Adsorbed layer on the centred square lattice, with a hard core, V₂′, V₃′, ε_A and ε_B

The infinite centred square lattice consists of the integer points (x, y), of type A where x + y is even and B where it is odd, with metric R² = x² + y². Each site has an occupation n = 0 or 1, and H = Σ V nᵢnⱼ, counting each pair once, with couplings labelled by symmetry class. No two particles may form a pair of class 1 or 2. A particle also costs ε_A on type A and ε_B on type B. The particles model adatoms on the top (A) and hollow (B) sites of an fcc(100) face, ignoring any lower symmetry of the substrate.

class | R² | example | pairs per site
1 | 1 | (0,0) to (1,0), A–B | 2
2 | 2 | (0,0) to (1,1), A–A | 1
2′ | 2 | (1,0) to (0,1), B–B | 1
3′ | 4 | (−1,0) to (1,0), B–B | 1

Bound the least energy per site E₀ at each coverage θ from 0 to close packing, for (V₂′, V₃′, ε_A, ε_B) = (20, 3, 0, 18), (2, 2, 1, 0), (2, 1, 0, 0) and (20, 21, 15, 0).

With spatial averages θ = ⟨n⟩ and P = ⟨nᵢnⱼ⟩, the energy per site is E = V₂′P₂′ + V₃′P₃′ + (1/2)ε_A θ_A + (1/2)ε_B θ_B. An inequality that holds in every state of a small cluster can be averaged over all the cluster's symmetry images. That makes it a linear constraint on these moments in any configuration, periodic or not. Below, a, b, c, … are the values on a cluster's sites, in order, and brackets give the classes of their pairs. Coexisting domains of two structures attain the chord between their points (θ, E). Kanamori's method proves a chord to be E₀ by writing E minus the chord as a sum of nonnegative terms. Overall θ = (θ_A + θ_B)/2.

For (20, 3, 0, 18), E = 9θ_B + 20P₂′ + 3P₃′. A search of periodic cells suggests these structures, with moments (θ_A, θ_B, P₂′, P₃′):
I: the empty lattice; (0, 0, 0, 0); θ = 0, E = 0
II: particles only at (0,0), with periods (2,0), (0,2) (4-site √2×√2 cell); (1/2, 0, 0, 0); θ = 1/4, E = 0
III: vacancies on type A and particles on type B; (0, 1, 1, 1); θ = 1/2, E = 32

Chord I–II is exact, as E = 9θ_B + 20P₂′ + 3P₃′ ≥ 0.
On the pair a (−1,0), b (1,0) [types BB; in class 3′], L₁ = ⟨a(1−b)⟩ = θ_B − P₃′ ≥ 0.
On the right triangle a (−1,0), b (1,0), c (0,1) [types BBB; ac, bc in class 2′; ab in 3′], the integer N = a+b−c has ⟨N⟩ = θ_B and ⟨N²⟩ = 3θ_B − 4P₂′ + 2P₃′, so N(N−1) ≥ 0 gives L₂ = θ_B − 2P₂′ + P₃′ ≥ 0.
On the square a (0,0), b (1,0), c (0,1), d (1,1) [types ABBA; ab, ac, ad, bd, cd excluded; bc in 2′], N = a+b+c+d has ⟨N⟩ = 2θ_A + 2θ_B and ⟨N²⟩ = 2θ_A + 2θ_B + 2P₂′, so (N−1)(N−2) ≥ 0 gives L₃ = 1 − 2θ_A − 2θ_B + P₂′ ≥ 0.
Chord II–III is exact, as E − (128θ − 32) = 3L₁ + 6L₂ + 32L₃ ≥ 0.
Also 1/2 − θ = (1/4)L₃ + (1/4)(1 − P₂′), so III is close-packed.

So at chemical potential μ the ground state has θ = 1/4 for 0 < μ < 128. A linear program at fixed θ also bounds E₀, starting from the range that the one-site moments leave each term alone (Fréchet's inequalities). The table gives its bound at the θ of II and III as larger clusters are admitted, and the worst gap there, relative to |E| = 32 of III.

θ | 1/4 | 1/2 | gap
each term alone (Fréchet) | 0 | 0 | 100%
plus L on ≤ 3 sites | 0 | 0 | 100%
plus L on ≤ 4 sites | 0 | 32 | 0

For (2, 2, 1, 0), E = (1/2)θ_A + 2P₂′ + 2P₃′. The candidates are:
I: θ = 0, E = 0
IV: particles only at (1,0), with periods (2,2), (2,−2) (8-site 2×2 cell); (0, 1/4, 0, 0); θ = 1/8, E = 0
V: particles only where 2x + y ≡ 0 mod 5 (10-site √5×√5 cell); (1/5, 1/5, 0, 0); θ = 1/5, E = 1/10
II: θ = 1/4, E = 1/4
VI: particles only at (0,0), (2,1), (−1,2), (1,2), (0,3), (1,4), with periods (3,3), (3,−3) (18-site 3×3 cell); (1/9, 5/9, 1/3, 2/9); θ = 1/3, E = 7/6
III: θ = 1/2, E = 4

Chord I–IV is exact, as E = (1/2)θ_A + 2P₂′ + 2P₃′ ≥ 0.
On the centred square a (0,−1), b (−1,0), c (0,0), d (1,0), e (0,1) [types BBABB; ac, bc, cd, ce excluded; ab, ad, be, de in 2′; ae, bd in 3′], N = a+b+c+d+e has ⟨N⟩ = θ_A + 4θ_B and ⟨N²⟩ = θ_A + 4θ_B + 8P₂′ + 4P₃′, so (N−1)(N−2) ≥ 0 gives L₄ = 1 − θ_A − 4θ_B + 4P₂′ + 2P₃′ ≥ 0.
Chord IV–V is exact, as E − ((4/3)θ − 1/6) = (1/6)L₄ + (4/3)P₂′ + (5/3)P₃′ ≥ 0.
On a (0,−1), b (1,−1), c (0,0), d (1,0), e (2,0), f (0,1), g (1,1) [types BAABABA], add these lines, whose means follow the arrows:
  e − (b + c + g) → −2θ_A
  −(a + d + f) → −3θ_B
  ad + df → 2P₂′
  2af → 2P₃′
  bg − ce → 0, in a further class 3, with R² = 4
  ag + bf − (ae + ef) → 0, in a further class 4, with R² = 5
Over 19 allowed states the least sum is −1, so L₅ = 1 − 2θ_A − 3θ_B + 2P₂′ + 2P₃′ ≥ 0.
Chord V–II is exact, as E − (3θ − 1/2) = (1/2)L₅ + P₂′ + P₃′ ≥ 0.
On a (0,−1), b (−1,0), c (0,0), d (1,0), e (2,0), f (−1,1), g (0,1), k (1,1) [types BBABAABA], add:
  2e − 2k − 4(c + f) → −8θ_A
  −a − 2(d + g) − 4b → −9θ_B
  2(ab + bg) − ad → 3P₂′
  2(ag + bd) → 4P₃′
  2fk − 2ce → 0, in class 3
  2(af + bk + df) − ak − 2eg − 3ae → 0, in class 4
Over 38 allowed states the least sum is −4, so L₆ = 4 − 8θ_A − 9θ_B + 3P₂′ + 4P₃′ ≥ 0.
Chord II–VI is exact, as E − (11θ − 5/2) = (1/2)L₃ + (1/2)L₆ ≥ 0.
On (−1,0), (0,0), (1,0) [types BAB; ab, bc excluded; ac in 3′], (a+b+c−1)(a+b+c−2) ≥ 0 gives L₇ = 1 − θ_A − 2θ_B + P₃′ ≥ 0.
On the sites of L₅, add:
  e − (b + c + g) → −2θ_A
  d − (a + f) → −θ_B
  −(ad + df) → −2P₂′
  2af → 2P₃′
  bg − ce → 0, in class 3
  ag + bf − (ae + ef) → 0, in class 4
Over 19 allowed states the least sum is −1, so L₈ = 1 − 2θ_A − θ_B − 2P₂′ + 2P₃′ ≥ 0.
Chord VI–III is exact, as E − (17θ − 9/2) = 3L₃ + L₇ + (1/2)L₈ ≥ 0.
So θ = 1/8 for 0 < μ < 4/3, θ = 1/5 for 4/3 < μ < 3, θ = 1/4 for 3 < μ < 11 and θ = 1/3 for 11 < μ < 17. At θ = 1/2 the linear program's bound, with Fréchet's inequalities always kept, drops from 4 to 25/9 without L₃. No other single L matters there.

For (2, 1, 0, 0), E = 2P₂′ + P₃′. The candidates are:
I: θ = 0, E = 0
II: θ = 1/4, E = 0
VI: θ = 1/3, E = 8/9
III: θ = 1/2, E = 3

Chord I–II is exact, as E = 2P₂′ + P₃′ ≥ 0.
Chord II–VI is exact, as E − ((32/3)θ − 8/3) = (11/6)L₃ + (1/6)L₆ + (1/6)L₈ ≥ 0.
Chord VI–III is exact, as E − ((38/3)θ − 10/3) = (8/3)L₃ + (1/3)L₇ + (1/3)L₈ ≥ 0.
So θ = 1/4 for 0 < μ < 32/3 and θ = 1/3 for 32/3 < μ < 38/3. At θ = 1/2 the linear program's bound drops from 3 to 17/9 without L₃. No other single L matters there.

For (20, 21, 15, 0), E = (15/2)θ_A + 20P₂′ + 21P₃′. The candidates are:
I: θ = 0, E = 0
IV: θ = 1/8, E = 0
V: θ = 1/5, E = 3/2
II: θ = 1/4, E = 15/4
VII: particles only at (0,0), (2,1), (1,2), (3,2), (0,3), with periods (4,0), (2,4) (16-site cell); (1/8, 1/2, 1/4, 3/16); θ = 5/16, E = 79/8
VI: θ = 1/3, E = 73/6
III: θ = 1/2, E = 41

Chord I–IV is exact, as E = (15/2)θ_A + 20P₂′ + 21P₃′ ≥ 0.
Chord IV–V is exact, as E − (20θ − 5/2) = (5/2)L₄ + 10P₂′ + 16P₃′ ≥ 0.
Chord V–II is exact, as E − (45θ − 15/2) = (15/2)L₅ + 5P₂′ + 6P₃′ ≥ 0.
On a cluster of 14 sites, optimized weights (not listed), checked on all 294 allowed states, give L₉ = 9 − 18θ_A − 23θ_B + 10P₂′ + 12P₃′ ≥ 0.
Chord II–VII is exact, as E − (98θ − 83/4) = (25/8)L₃ + (15/8)L₆ + (9/8)L₉ ≥ 0.
On the sites of L₄, N = a+b+2c+d+e has ⟨N⟩ = 2θ_A + 4θ_B and ⟨N²⟩ = 4θ_A + 4θ_B + 8P₂′ + 4P₃′, so (N−2)(N−3) ≥ 0 gives L₁₀ = 3 − 3θ_A − 8θ_B + 4P₂′ + 2P₃′ ≥ 0.
Chord VII–VI is exact, as E − (110θ − 49/2) = 3L₃ + 5L₆ + (1/2)L₁₀ ≥ 0.
Chord VI–III is exact, as E − (173θ − 91/2) = 29L₃ + 12L₇ + (9/2)L₈ ≥ 0.
So θ = 1/8 for 0 < μ < 20, θ = 1/5 for 20 < μ < 45, θ = 1/4 for 45 < μ < 98, θ = 5/16 for 98 < μ < 110 and θ = 1/3 for 110 < μ < 173. At θ = 1/2 the linear program's bound drops from 41 to 409/14 without L₃. No other single L matters there.

The searches whose results were kept took 0.8 s.